Consistent marginals for a spin-(3/2, ½) Heisenberg strip with two sites, two triangles and three squares per cell

Each cell n ∈ ℤ has spins aₙ and bₙ of lengths 3/2 and ½ (ħ = 1), and

H = Σₙ [aₙ·bₙ + bₙ·aₙ₊₁ + aₙ·bₙ₊₁ + bₙ·aₙ₊₂ + aₙ·aₙ₊₂].

Bound the ground-state energy per cell, e, by requiring a cluster's density matrix to look translation invariant.

Gaps and percentages come from the printed, rounded numbers, unless stated otherwise.

On the consecutive sites a₁, b₁, a₂, b₂, a₃, b₃ (written a₁…b₃), sharing each term equally among its copies gives

K = (1/3) (a₁·b₁ + a₂·b₂ + a₃·b₃) + (1/2) (b₁·a₂ + b₂·a₃ + a₁·b₂ + a₂·b₃) + b₁·a₃ + a₁·a₃,

whose translates add up to H. The lowest sectors of K begin at −5.8593 for total spin 0 (8 multiplets), −5.616 for 1 (21) and −4.887 for 2 (25). So e ≥ −5.860 (bounds are verified and rounded outwards). Averaged over translations, the true state has the same reduced density matrix (marginal) on a₁…b₂ and a₂…b₃, and minimizing ⟨K⟩ under that condition raises the bound to −4.427. To see what matters, each row below requires one more operator to have the same mean on all its copies in the cluster. Each was picked for its gain and simplicity, from up to 13 tried at that step.

operator | copies' means in the previous optimal density matrix | e ≥ | part of the full gain so far | lost if only this row is dropped (from unrounded values)
aₙ·bₙ | 0.67, −1.22, −0.58 | −5.061 | 56% | 36%
aₙ·bₙ₊₁ | −0.77, −1.23 | −4.957 | 63% | 32%
bₙ·aₙ₊₁ | −1.07, 0.61 | −4.707 | 80% | 15%
{bₙ·aₙ, aₙ·bₙ₊₁} (anticommutator) | −1.37, 0.22 | −4.559 | 91% | 11%
bₙ·bₙ₊₁ | 0.21, −0.03 | −4.483 | 96% | 6%
{bₙ·aₙ, aₙ·aₙ₊₁} (anticommutator) | −0.82, 0.14 | −4.469 | 97% | 2%
aₙ·aₙ₊₁ | −0.53, 0.36 | −4.454 | 98% | 1%

The multipliers of these conditions add terms that cancel between translates. Rounded, they give the certificate

K′ = a₁·b₁ − 0.1 a₂·b₂ + 0.1 a₃·b₃ + 0.1 b₁·a₂ + 0.9 b₂·a₃ + a₁·b₂ + b₁·a₃ + a₁·a₃ − 0.2 {b₁·a₁, a₁·b₂} + 0.2 {b₂·a₂, a₂·b₃} + 0.9 b₁·b₂ − 0.9 b₂·b₃.

The multiplier of {bₙ·aₙ, aₙ·aₙ₊₁} rounds to zero. The multiplier of aₙ·aₙ₊₁ rounds to zero. The lowest sectors of K′ begin at −4.172 for total spin 0, −4.5362 for 1 and −4.471 for 2. So e ≥ −4.537. The last row's −4.454 uses the multipliers before rounding, and the full −4.427 uses all the conditions, in separate certificates.

Matrix-product states of bond dimension χ give e ≤ −3.020 (χ = 2), −3.296 (χ = 4), −3.417 (χ = 8), −3.476 (χ = 16) and −3.506 (χ = 32). The best product state found has −2.750, so the correlation energy is about 0.756. The table's three lower bounds impose no condition, equal means for the terms of H, and equal marginals. The gap from the third to −3.506 is given relative to the correlation energy.

best cluster tried of each length | states | no condition | terms of H | marginals | gap | time
a₁…a₃ | 256 | −5.292 | −4.712 | −4.699 | 158% | 0.5 s
a₁…b₃ | 512 | −5.860 | −4.707 | −4.427 | 122% | 0.2 s
a₁…a₄ | 2048 | −4.880 | −4.25001 | −4.25001 | 98% | 0.5 s
a₁…b₄ | 4096 | −4.887 | −4.25001 | −4.25001 | 98% | 1 s

Hence −4.25001 ≤ e ≤ −3.506. The lower bound comes from the marginals on a₁…a₄, by a separate certificate that is not printed. On a₁…b₄, operators outside H add nothing to the digits of −4.25001.

uncertified mean (a selection) | optimum on 6 spins | on 8 | trial state
aₙ·bₙ | −0.167 | −0.375 | −0.410
bₙ·aₙ₊₁ | −0.085 | −0.375 | −0.409
aₙ·bₙ₊₁ | −0.635 | −0.375 | −0.304
bₙ·aₙ₊₂ | −0.744 | −0.375 | −0.303
aₙ·aₙ₊₂ | −2.795 | −2.750 | −2.081
{bₙ·aₙ, aₙ·bₙ₊₁} | −0.795 | −0.075 | 0.096
bₙ·bₙ₊₁ | 0.164 | 0.250 | 0.218
{bₙ·aₙ, aₙ·aₙ₊₁} | −0.071 | −0.638 | −0.828

The optimum has entropy 2.99 bits on a₁…b₃ but 5.09 on a₁…b₂, a drop that no translation-invariant state can have. On a₁…b₄ the drop is 2.9 bits.